A two-dimensional donor in a disc with a harmonic potential and a Neumann wall: local-energy bounds

In effective atomic units, H = −½∇² − 1/r + 0.125r² acts in the 2D continuum region r < 3, with ∂ψ/∂r = 0 at r = 3. States go as e^(imφ). Bound E, the lowest level with m = −3, from both sides. Levels are counted within that sector.

Bounds are rounded outwards (lower ones down, upper ones up). Gaps come from the printed numbers.

Put r = 3x and write the radial function as r³ f(x). On 0 < x < 1,
  Hf = [−4x f″ − 28f′ − (24 − 81x³)f]/(72x).
The boundary condition is f′(1) = −3f(1). If f > 0 inside, E lies between the extremes of the local energy e = Hf/f (Barta). For e to stay finite, f needs f′(0) = −(6/7)f(0) (the cusp).

For f = a₀ + a₁x + a₂x² that means 6a₀ + 7a₁ = 0 and 3a₀ + 4a₁ + 5a₂ = 0, so f = 35 − 30x + 3x². Then e = (176 − 24x + 945x² − 810x³ + 81x⁴)/(840 − 720x + 72x²), which is least at x = 0 and greatest at x = 1, so 22/105 ≤ E ≤ 23/12.

Degree 4 allows:
  f = 21 − 18x − 27x² + 38x³ − 12x⁴,
  f′ = −18 − 54x + 114x² − 48x³,
  f″ = −54 + 228x − 144x²,
  72x·Hf = 2160x − 3456x² + 2709x³ − 1170x⁴ − 2187x⁵ + 3078x⁶ − 972x⁷,
  e = (240 − 384x + 301x² − 130x³ − 243x⁴ + 342x⁵ − 108x⁶)/(168 − 144x − 216x² + 304x³ − 96x⁴).
Expand both polynomials in x^j(1 − x)^(6 − j):
j | numerator | denominator | ratio
0 | 240 | 168 | 1.429
1 | 1056 | 864 | 1.222
2 | 1981 | 1584 | 1.251
3 | 2034 | 1360 | 1.496
4 | 933 | 600 | 1.555
5 | 190 | 144 | 1.319
6 | 18 | 16 | 1.125
The denominators are positive, so f has no other zero and e is a weighted mean of the ratios. Rows 6 and 4 prove 1.125 ≤ E ≤ 1.555. Subdivision sharpens that to 1.125 ≤ E ≤ 1.429, with e least at x = 1.

Degree 8 does better:
  f = 49 − 42x − 58x² + 50x³ + 58x⁴ − 62x⁵ − 9x⁶ + 27x⁷ − 8x⁸,
  f′ = −42 − 116x + 150x² + 232x³ − 310x⁴ − 54x⁵ + 189x⁶ − 64x⁷,
  f″ = −116 + 300x + 696x² − 1240x³ − 270x⁴ + 1134x⁵ − 448x⁶,
  72x·Hf = 4720x − 4008x² − 6511x³ + 8846x⁴ − 618x⁵ − 5562x⁶ + 7634x⁷ − 4830x⁸ − 729x⁹ + 2187x¹⁰ − 648x¹¹,
  e = (4720 − 4008x − 6511x² + 8846x³ − 618x⁴ − 5562x⁵ + 7634x⁶ − 4830x⁷ − 729x⁸ + 2187x⁹ − 648x¹⁰)/(3528 − 3024x − 4176x² + 3600x³ + 4176x⁴ − 4464x⁵ − 648x⁶ + 1944x⁷ − 576x⁸).
Expand both polynomials in x^j(1 − x)^(10 − j):
j | numerator | denominator | ratio
0 | 4720 | 3528 | 1.3379
1 | 43192 | 32256 | 1.3390
2 | 169817 | 127368 | 1.3333
3 | 378870 | 284688 | 1.3308
4 | 533524 | 399312 | 1.3361
5 | 496312 | 370368 | 1.3401
6 | 310586 | 233208 | 1.3318
7 | 132448 | 99720 | 1.3282
8 | 37265 | 27936 | 1.3339
9 | 6219 | 4680 | 1.3288
10 | 481 | 360 | 1.3361
Rows 7 and 5, rounded outwards, prove 1.3281 ≤ E ≤ 1.3401. Subdivision sharpens that to 1.3316 ≤ E ≤ 1.3380, with e least near x = 0.84.

The next level in the sector is Δ ≈ 2.13 higher. Polynomials fitted to flatten e about a numerical solution's energy, checked exactly, give:
degree | lower | upper | gap/Δ | seconds
4 | 1.26 | 1.42 | 0.075 | 0.007
6 | 1.3288 | 1.3369 | 0.0038 | 0.01
8 | 1.33260 | 1.33319 | 2.8e-4 | 0.01
10 | 1.332870 | 1.332894 | 1.1e-5 | 0.02
13 | 1.332882083 | 1.332882107 | 1.1e-8 | 0.02

At E ≈ 1.333 the eigenfunction's series begins 1 − 0.857x − 1.18x² + 1.02x³ + 1.06x⁴ − 0.878x⁵, and f/49 begins 1 − 0.857x − 1.18x² + 1.02x³ + 1.18x⁴ − 1.27x⁵. The printed f of degree 8 has ⟨r⟩ ≈ 2.397, against 2.398 for the eigenfunction (both uncertified). Its bounds are 0.0030 Δ apart, while its mean energy is only 9.1e-8 Δ above E (from unrounded values).

Local-energy bounds on the same level with ∂ψ/∂r = −σψ at r = 3:
σ | lower | upper
0 | 1.3328 | 1.3329
0.3 | 1.4738 | 1.4739
3 | 1.9529 | 1.9530
∞ (ψ = 0) | 2.2272 | 2.2273